Charge transfer with four strictly correlated electrons on 7 sites of a simple cubic lattice

A finite lattice model has four electrons, at most one per site. The sites are A (0,0,0), B (1,1,0), C (0,0,1), D (1,0,1), E (0,1,1), F (1,1,1), G (1,0,2). The Coulomb pair energy 100/r is rounded to w = 100, 71, 58, 45 at squared distances r² = 1, 2, 3, 5. For 0 ≤ x ≤ 0.7 the mean occupations are ρ = A 0.5, B 0.3 + x, C 0.7 − x, D 1 − x, E 0.3 + x, F 0.6, G 0.6. A plan is a mixture of configurations (lists of occupied sites) with these means, and V(x) is the least mean repulsion of any plan.

The pair energies are
   B   C   D   E   F   G
A 71 100  71  71  58  45
B     58  71  71 100  45
C        100 100  71  71
D             71 100 100
E                100  58
F                     71

Lower bounds. For a potential u on the sites, let c be the least of repulsion minus summed u over the 35 configurations. Averaging over a plan gives V(x) ≥ c + Σ u_i ρ_i(x), a line of slope u_B + u_E − u_C − u_D. Each u below is optimal at the stated x, and a configuration that attains c is in brackets.
1. At x = 0, u = (0, 0, 68, 97, 39, 68, 13) has c = 500 − 233 = 267 (ACDF) and Σuρ = 204.9 − 126x, so V ≥ 471.9 − 126x.
2. At x = 0.7, u = (26, 68, 55, 65, 84, 110, 0) has c = 426 − 243 = 183 (ABDE) and Σuρ = 228.1 + 32x, so V ≥ 411.1 + 32x.
3. Lines 1 and 2 cross at x ≈ 0.38, where u = (10, 10, 39, 68, 26, 55, 0) has c = 426 − 114 = 312 (ABDE) and Σuρ = 144.1 − 71x, so V ≥ 456.1 − 71x.
4. Lines 1 and 3 cross at x ≈ 0.29, where u = (10, 10, 55, 84, 26, 55, 0) has c = 426 − 130 = 296 (ABDE) and Σuρ = 171.3 − 103x, so V ≥ 467.3 − 103x.
5. Lines 2 and 3 cross at x ≈ 0.44, where u = (10, 52, 36, 68, 65, 97, 0) has c = 426 − 195 = 231 (ABDE) and Σuρ = 191.5 + 13x, so V ≥ 422.5 + 13x.

Upper bounds. At both ends, and wherever the highest line changes, a plan attains it:
x = 0: 0.4 ACDF + 0.2 BDEG + 0.2 CDFG + 0.1 ADEG + 0.1 BCDG costs 0.4·500 + 0.2·416 + 0.2·513 + 0.1·416 + 0.1·445 = 471.9.
Lines 1 and 4, x = 4.6/23 = 0.2: 0.3 ACDF + 0.3 BDEG + 0.2 BCFG + 0.1 ADEF + 0.1 ADEG costs 0.3·500 + 0.3·416 + 0.2·416 + 0.1·471 + 0.1·416 = 446.7.
Lines 4 and 3, x = 11.2/32 = 0.35: 0.35 BCFG + 0.25 ADEF + 0.15 ABDE + 0.15 BDEG + 0.1 ADEG costs 0.35·416 + 0.25·471 + 0.15·426 + 0.15·416 + 0.1·416 = 431.25.
Lines 3 and 5, x = 33.6/84 = 0.4: 0.3 BCFG + 0.2 ABDE + 0.2 ADEF + 0.2 BDEG + 0.1 AEFG costs 0.3·416 + 0.2·426 + 0.2·471 + 0.2·416 + 0.1·403 = 427.7.
Lines 5 and 2, x = 11.4/19 = 0.6: 0.4 ABDE + 0.4 BEFG + 0.1 AEFG + 0.1 BCFG costs 0.4·426 + 0.4·445 + 0.1·403 + 0.1·416 = 430.3.
x = 0.7: 0.5 BEFG + 0.3 ABDE + 0.1 ABEF + 0.1 ABEG costs 0.5·445 + 0.3·426 + 0.1·471 + 0.1·361 = 433.5.
Mixing neighbouring plans attains it in between, so V is exact throughout. Its greatest sag below its end-to-end chord is 22.26, and relative to that the largest gap was 24% with 2 lines and 14% with 3 or 4.

At a kink two potentials are optimal, so their difference stops a combination of counts n from fluctuating:
x | slope | in every optimal plan
0.2 | −126 → −103 | n(AB) = 1
0.35 | −103 → −71 | n(CD) = 1
0.4 | −71 → 13 | 14n(BF) + 13n(E) − n(C) = 27, and also n(BEF) = 2
0.6 | 13 → 32 | 3n(CE) − 3n(F) − 16n(G) − 19n(D) = −16, and also n(DF) = 1
For any bias b between −71 and 13, V(x) − bx is least at x = 0.4.